Cluster expansion of a lattice gas on the centred rectangular lattice: how to share the energy among clusters

The infinite centred rectangular lattice consists of the integer points (x, y) with x + y even, with metric R² = x² + 2y². Each site has an occupation n = 0 or 1, and H = Σ V nᵢnⱼ + Σ W nᵢnⱼnₖ + Σ Y nᵢnⱼnₖnₗ − Σ μ nᵢ, counting each pair once, with couplings labelled by symmetry class. W acts on every image of the triangle (0,0), (2,0), (1,1) (2 per site). Y acts on every image of the rhombus (1,−1), (0,0), (2,0), (1,1) (1 per site).

class | R² | example | pairs per site
1 | 3 | (0,0) to (1,1) | 2
2 | 4 | (0,0) to (2,0) | 1
3 | 8 | (0,0) to (0,2) | 1

Bound the ground-state energy per site, E₀, for (V₁, V₂, V₃, W, Y, μ) = (4, −2, 2, 1, −1, 8), (4, −2, 1, −1, 1, 15) and (3, 3, 2, 1, −1, 21).

With spatial averages θ = ⟨n⟩, P = ⟨nᵢnⱼ⟩, T = ⟨nᵢnⱼnₖ⟩ and U = ⟨nᵢnⱼnₖnₗ⟩, the energy per site is E = 2V₁P₁ + V₂P₂ + V₃P₃ + 2WT + YU − μθ. If a cluster's energy ε averages to E over its symmetry images, then E₀ ≥ min ε. Equal shares divide each coefficient by the number of such terms in the cluster. Optimized shares, from a linear program, move weight between terms that are congruent under the lattice's symmetries. Consistent marginals also allow differences of congruent products that are not in H, which average to zero too. Every bound is checked exactly on all states. The clusters need not be nested, and a site's letter also stands for its value.

sites | cluster | terms in θ, P₁, P₂, P₃, T, U | states up to symmetry
4 | a (1,−1), b (0,0), c (2,0), d (1,1) | 4, 4, 1, 1, 2, 1 | 9
5 | a (1,−1), b (−2,0), c (0,0), d (2,0), e (1,1) | 5, 4, 2, 1, 2, 1 | 24
8 | a (−2,0), b (0,0), c (2,0), d (−1,1), e (1,1), f (−2,2), g (0,2), k (2,2) | 8, 8, 5, 3, 6, 1 | 84
9 | a (1,−1), b (0,0), c (2,0), d (−1,1), e (1,1), f (3,1), g (0,2), k (2,2), l (1,3) | 9, 12, 4, 4, 8, 4 | 168
12 | a (0,−2), b (2,−2), c (−1,−1), d (1,−1), e (3,−1), f (0,0), g (2,0), k (−1,1), l (1,1), m (3,1), o (0,2), p (2,2) | 12, 16, 7, 7, 12, 5 | 1104

The 4-site cluster can be checked by hand. The table below lists its states up to symmetry, with their sums of the terms in θ, P₁, P₂, P₃, T, U, and their energies.
For (4, −2, 2, 1, −1, 8), equal shares for (θ, P₁, P₂, P₃, T, U) are (−2, 2, −2, 2, 1, −1), which gives ε₁ ≥ −6. Adding −(a + d) + (b + c), which averages to 0, gives ε₁′ ≥ −4.
For (4, −2, 1, −1, 1, 15), equal shares are (−15/4, 2, −2, 1, −1, 1), which gives ε₂ ≥ −41/4. Adding −(5/4)(a + d) + (5/4)(b + c), which averages to 0, gives ε₂′ ≥ −9.
For (3, 3, 2, 1, −1, 21), equal shares are (−21/4, 3/2, 3, 2, 1, −1), which gives ε₃ ≥ −43/4. Adding (a + d) − (b + c), which averages to 0, gives ε₃′ ≥ −39/4.

abcd | sums of its terms | ε₁ | ε₁′ | 4ε₂ | 2ε₂′ | 4ε₃ | 4ε₃′
0000 | 0, 0, 0, 0, 0, 0 | 0 | 0 | 0 | 0 | 0 | 0
0001 | 1, 0, 0, 0, 0, 0 | −2 | −3 | −15 | −10 | −21 | −17
0010 | 1, 0, 0, 0, 0, 0 | −2 | −1 | −15 | −5 | −21 | −25
0011 | 2, 1, 0, 0, 0, 0 | −2 | −2 | −22 | −11 | −36 | −36
0110 | 2, 0, 1, 0, 0, 0 | −6 | −4 | −38 | −14 | −30 | −38
0111 | 3, 2, 1, 0, 1, 0 | −3 | −2 | −41 | −18 | −35 | −39
1001 | 2, 0, 0, 1, 0, 0 | −2 | −4 | −26 | −18 | −34 | −26
1011 | 3, 2, 0, 1, 0, 0 | 0 | −1 | −25 | −15 | −43 | −39
1111 | 4, 4, 1, 1, 2, 1 | 1 | 1 | −36 | −18 | −36 | −36

For (4, −2, 2, 1, −1, 8), take particles only where x ≡ 0 mod 2 (2-site cell). Its moments (θ, P₁, P₂, P₃, T, U) are (1/2, 0, 1/2, 1/2, 0, 0), so E₀ ≤ −4. The table gives a lowest state of each cluster under equal shares, and its lower bounds. Gaps, in brackets, are relative to the ordering energy (a uniformly random configuration’s energy minus this one’s), −29/16 + 4 = 35/16. Consistent marginals gain nothing over optimized shares on these clusters.

sites | lowest state | equal | optimized
4 | 0110 | −6 (91%) | −4
5 | 01110 | −34/5 (128%) | −4
8 | 11100111 | −28/5 (73%) | −4
9 | 100111001 | −40/9 (20%) | −4
12 | 001110011100 | −30/7 (13%) | −4

So E₀ = −4. On 4 sites equal shares pick 0110, which, averaged over the cluster's symmetries, gives ⟨b⟩ = 1 but ⟨a⟩ = 0, although these are congruent.

For (4, −2, 1, −1, 1, 15), take the full lattice. Its moments are (1, 1, 1, 1, 1, 1), so E₀ ≤ −9. Gaps, in brackets, are relative to the ordering energy, −95/16 + 9 = 49/16. Consistent marginals gain nothing over optimized shares on these clusters.

sites | lowest state | equal | optimized
4 | 0111 | −41/4 (41%) | −9
5 | 01110 | −11 (65%) | −9
8 | 11100111 | −237/20 (93%) | −9
9 | 100111111 | −113/12 (14%) | −9
12 | 111110011111 | −151/14 (58%) | −9

So E₀ = −9.

For (3, 3, 2, 1, −1, 21), take vacancies only at (0,0), with periods (2,2), (2,−2) (4-site cell). Its moments are (3/4, 1/2, 1/2, 1/2, 1/4, 0), so E₀ ≤ −39/4. Gaps, in brackets, are relative to the ordering energy, −121/16 + 39/4 = 35/16. Consistent marginals gain nothing over optimized shares on these clusters.

sites | lowest state | equal | optimized
4 | 1011 | −43/4 (46%) | −39/4
5 | 11011 | −59/5 (94%) | −39/4
8 | 11100111 | −227/20 (73%) | −39/4
9 | 101101101 | −12 (103%) | −39/4
12 | 111010110111 | −23/2 (80%) | −39/4

So E₀ = −39/4.

The linear programs for the two largest clusters took 0.08 s on 9 sites and 0.5 s on 12 sites.